3-state Potts model on the centred rectangular lattice, with J₁, J₂, J₃, J₄ and J₅

The infinite centred rectangular lattice consists of the integer points (x, y) with x + y even, with metric R² = x² + 2y². Each site has one of 3 colours s, and H = Σ J δ(sᵢ, sⱼ), counting each pair once, with couplings labelled by symmetry class.

class | R² | example | pairs per site
1 | 3 | (0,0) to (1,1) | 2
2 | 4 | (0,0) to (2,0) | 1
3 | 8 | (0,0) to (0,2) | 1
4 | 11 | (0,0) to (3,1) | 2
5 | 12 | (0,0) to (2,2) | 2

Bound the ground-state energy per site, E₀, for (J₁, J₂, J₃, J₄, J₅) = (3, 3, 2, −1, −2), (6, 5, −1, 3, 1) and (−3, 2, 1, 1, 1).

With spatial averages P = ⟨δ(sᵢ, sⱼ)⟩, the energy per site is E = 2J₁P₁ + J₂P₂ + J₃P₃ + 2J₄P₄ + 2J₅P₅. An inequality that holds in every state of a small cluster can be averaged over all the cluster's symmetry images. That makes it a linear constraint on these moments in any configuration, periodic or not. Below, a, b, c, … are the values on a cluster's sites, in order, and brackets give the classes of their pairs. Each step adds a constraint that the last optimum violates, and minimizes E again. The steps were picked from a wider search, with the final certificate known.

For (3, 3, 2, −1, −2), E = 6P₁ + 3P₂ + 2P₃ − 2P₄ − 4P₅. Term by term, E ≥ −6 at the moments (P₁, P₂, P₃, P₄, P₅) = (0, 0, 0, 1, 1).
On the triangle a (1,−1), b (0,0), c (3,1) [ab in class 1; bc in 4; ac in 5], weights 1, 1, −1 give ⟨Σ N²⟩ = 3 + 2P₁ − 2P₄ − 2P₅ ≥ 1, or L₁ = 1 + P₁ − P₄ − P₅ ≥ 0. Here N is the total weight of the sites of one colour, and 3 integers with a given sum have the least Σ N² when as equal as possible. It was −1 at the last optimum; now linear programming gives E ≥ −4 at (0, 0, 0, 0, 1).
On the 4-site cluster a (0,0), b (1,1), c (3,1), d (0,2) [ab, bd in 1; bc in 2; ad in 3; ac, cd in 4], unit weights give ⟨Σ N²⟩ = 4 + 4P₁ + 2P₂ + 2P₃ + 4P₄ ≥ 4+1+1, or L₂ = −1 + 2P₁ + P₂ + P₃ + 2P₄ ≥ 0. It was −1; now E ≥ −3 at (0, 0, 0, 1/2, 1/2).
The certificate is E + 3 = 4L₁ + L₂ + 2P₂ + P₃, in which no term is negative. From above, a search of periodic cells suggests colour 1 at (0,0); colour 2 at (1,3); otherwise colour 3, with periods (2,2), (2,−2) (4-site cell). Per cell 2 of 8, 0 of 4, 0 of 4, 2 of 8 and 8 of 8 pairs are alike, and the moments are (1/4, 0, 0, 1/4, 1), so E₀ = −3.
Relative to the ordering energy (a uniformly random configuration’s energy minus this one’s), 5/3 + 3 = 14/3, the gap went 64%, 21%, 0, and dropping one constraint reopens it to 64% (L₁) or 21% (L₂). The simpler choice of colour 1 where x ≡ 0 mod 3; colour 2 for 1; otherwise colour 3 (3-site cell) has moments (0, 0, 1, 1, 0), so the certificate's nonzero terms are L₂ = 2 and P₃ = 1, and it lies 2 + 1 = 3 above the lower bound.

For (6, 5, −1, 3, 1), E = 12P₁ + 5P₂ − P₃ + 6P₄ + 2P₅. With L₁ and L₂, E ≥ −1 at (0, 0, 1, 0, 0).
On the parallelogram a (0,0), b (2,0), c (−1,1), d (1,1) [ac, ad, bd in 1; ab, cd in 2; bc in 4], unit weights give ⟨Σ N²⟩ = 4 + 6P₁ + 4P₂ + 2P₄ ≥ 4+1+1, or L₃ = −1 + 3P₁ + 2P₂ + P₄ ≥ 0. It was −1; now E ≥ 3/2 at (0, 1/2, 1, 0, 0).
On a (−1,−1), b (0,0), c (2,0), d (1,1) [ab, bd, cd in 1; bc in 2; ac in 4; ad in 5], unit weights give ⟨Σ N²⟩ = 4 + 6P₁ + 2P₂ + 2P₄ + 2P₅ ≥ 4+1+1, or L₄ = −1 + 3P₁ + P₂ + P₄ + P₅ ≥ 0. It was −1/2; now E ≥ 5/2 at (0, 1/2, 1, 0, 1/2).
The certificate is E − 5/2 = (3/2)L₃ + 2L₄ + (3/2)P₁ + (1 − P₃) + (5/2)P₄. Take colour 1 where x ≡ 0 mod 4; colour 2 for 2; otherwise colour 3 (4-site cell). Per cell 0 of 8, 2 of 4, 4 of 4, 0 of 8 and 4 of 8 pairs are alike, which matches the optimum, so E₀ = 5/2.
Relative to the ordering energy, 8 − 5/2 = 11/2, the gap went 64%, 18%, 0, and dropping one constraint reopens it to 27% (L₃) or 18% (L₄). For general couplings the multipliers are (J₂ − 2J₅)/2 on L₃, 2J₅ on L₄, (4J₁ − 3J₂ − 6J₅)/2 on P₁, −J₃ on (1 − P₃) and (4J₄ − J₂ − 2J₅)/2 on P₄. Varying J₃ alone, the proof holds for J₃ ≤ 0.

For (−3, 2, 1, 1, 1), E = −6P₁ + 2P₂ + P₃ + 2P₄ + 2P₅. With L₁ to L₄, E ≥ −6 at (1, 0, 0, 0, 0).
On (0,0), (1,1), (2,2) [ab, bc in 1; ac in 5], weights 1, −1, 1 give ⟨Σ N²⟩ = 3 − 4P₁ + 2P₅ ≥ 1, or L₅ = 1 − 2P₁ + P₅ ≥ 0. It was −1; now E ≥ −4 at (1, 0, 0, 0, 1).
On (0,0), (2,0), (1,1) [ac, bc in 1; ab in 2], weights 1, 1, −1 give ⟨Σ N²⟩ = 3 − 4P₁ + 2P₂ ≥ 1, or L₆ = 1 − 2P₁ + P₂ ≥ 0. It was −1; now E ≥ −3 at (1/2, 0, 0, 0, 0).
On a (0,0), b (2,0), c (1,1), d (0,2) [ac, bc, cd in 1; ab in 2; ad in 3; bd in 5], weights 1, 1, −1, 1 give ⟨Σ N²⟩ = 4 − 6P₁ + 2P₂ + 2P₃ + 2P₅ ≥ 1+1, or L₇ = 1 − 3P₁ + P₂ + P₃ + P₅ ≥ 0. It was −1/2; now E ≥ −5/2 at (1/2, 0, 1/2, 0, 0).
On a (0,0), b (2,0), c (−1,1), d (1,1), e (0,2), with [ab] for δ(a, b), add these lines, whose means follow the arrows:
  −([ac] + [ce]) − 2([ad] + [bd] + [de]) → −8P₁
  2([ab] + [cd]) → 4P₂
  [ae] → P₃
  2[be] → 2P₅
Over 3⁵ states the least sum is −3, so L₈ = 3 − 8P₁ + 4P₂ + P₃ + 2P₅ ≥ 0. It was −1/2; now E ≥ −7/3 at (2/3, 1/3, 1/3, 0, 1/3).
On a (0,0), b (2,0), c (1,1), d (0,2), e (2,2) [ac, bc, cd, ce in 1; ab, de in 2; ad, be in 3; ae, bd in 5], weights 1, 1, −2, 1, 1 give ⟨Σ N²⟩ = 8 − 16P₁ + 4P₂ + 4P₃ + 4P₅ ≥ 1+1, or L₉ = 3 − 8P₁ + 2P₂ + 2P₃ + 2P₅ ≥ 0. It was −1/3, but (1/2, 1/6, 1/3, 0, 0) still reaches −7/3.
On a (0,0), b (2,0), c (1,1), d (3,1), e (0,2), add:
  −([ac] + [ce]) − 2[bc] → −4P₁
  2[ab] + [cd] → 3P₂
  [ae] → P₃
  [ad] + [de] → 2P₄
  2[be] → 2P₅
Over 3⁵ states the least sum is −1, so L₁₀ = 1 − 4P₁ + 3P₂ + P₃ + 2P₄ + 2P₅ ≥ 0. It was −1/6; now E ≥ −23/10 at (11/20, 1/5, 2/5, 0, 1/10).
On a (0,0), b (2,0), c (−3,1), d (−1,1), e (1,1), f (3,1), g (5,1), k (0,2), l (2,2), add:
  −([ad] + [bf] + [dk] + [fl]) − 2([ae] + [be] + [ek] + [el]) → −12P₁
  [ab] + [de] + [ef] + [kl] − ([cd] + [fg]) → 2P₂
  [ak] + [bl] → 2P₃
  [ac] + [bg] + [ck] + [gl] → 4P₄
  [al] + [bk] → 2P₅
Over 3⁹ states the least sum is −5, so L₁₁ = 5 − 12P₁ + 2P₂ + 2P₃ + 4P₄ + 2P₅ ≥ 0. It was −1/5; now E ≥ −9/4 at (13/24, 1/6, 1/2, 0, 1/12).
On a (−2,0), b (0,0), c (2,0), d (4,0), e (−1,1), f (1,1), g (3,1), k (−2,2), l (0,2), m (2,2), o (4,2), add:
  −([ae] + [be] + [cg] + [dg] + [ek] + [el] + [gm] + [go]) − 3([bf] + [cf] + [fl] + [fm]) → −20P₁
  2([bc] + [lm]) + [ab] + [cd] + [ef] + [fg] + [kl] + [mo] → 10P₂
  [ak] + [bl] + [cm] + [do] → 4P₃
  [af] + [df] + [fk] + [fo] → 4P₄
  2([bm] + [cl]) + [al] + [bk] + [co] + [dm] → 8P₅
Over 3¹¹ states the least sum is −6, so L₁₂ = 3 − 10P₁ + 5P₂ + 2P₃ + 2P₄ + 4P₅ ≥ 0. It was −1/4; now E ≥ −13/6 at (7/12, 1/6, 2/3, 0, 1/6).
The certificate is E + 13/6 = (1/3)L₅ + (1/6)L₁₁ + (1/3)L₁₂ + (2/3)P₄. Take colour 1 at (−1,−1), (0,0), (−1,1), (1,1), (0,2), (1,5), (0,6), (2,6), (1,7); colour 2 at (0,−4), (1,−3), (0,−2), (2,−2), (1,−1), (2,2), (1,3), (3,3), (2,4); otherwise colour 3, with periods (6,0), (3,9) (27-site cell). Per cell 30 of 54, 6 of 27, 12 of 27, 0 of 54 and 9 of 54 pairs are alike, and the moments are (5/9, 2/9, 4/9, 0, 1/6), so −13/6 ≤ E₀ ≤ −19/9. The gap, (1/3)·(1/18) + (1/3)·(1/9) = 1/18, comes from L₅ = 1/18 and L₁₂ = 1/9. The search did not close it.
Relative to the ordering energy, 1/3 + 19/9 = 22/9, the gap went 159%, 77%, 36%, 16%, 9.1%, 9.1%, 7.7%, 5.7%, 2.3%, and dropping one constraint widens it to 5.7% (L₅), 5.7% (L₁₁) or 5.7% (L₁₂). The simpler choice of colour 1 where x − y ≡ 0 mod 3; colour 2 for 1; otherwise colour 3 (3-site cell) has moments (1/2, 0, 0, 0, 1/2), so the certificate's nonzero term is L₅ = 1/2, and it lies (1/3)·(1/2) = 1/6 above the lower bound.

The searches whose results were kept took 5 s.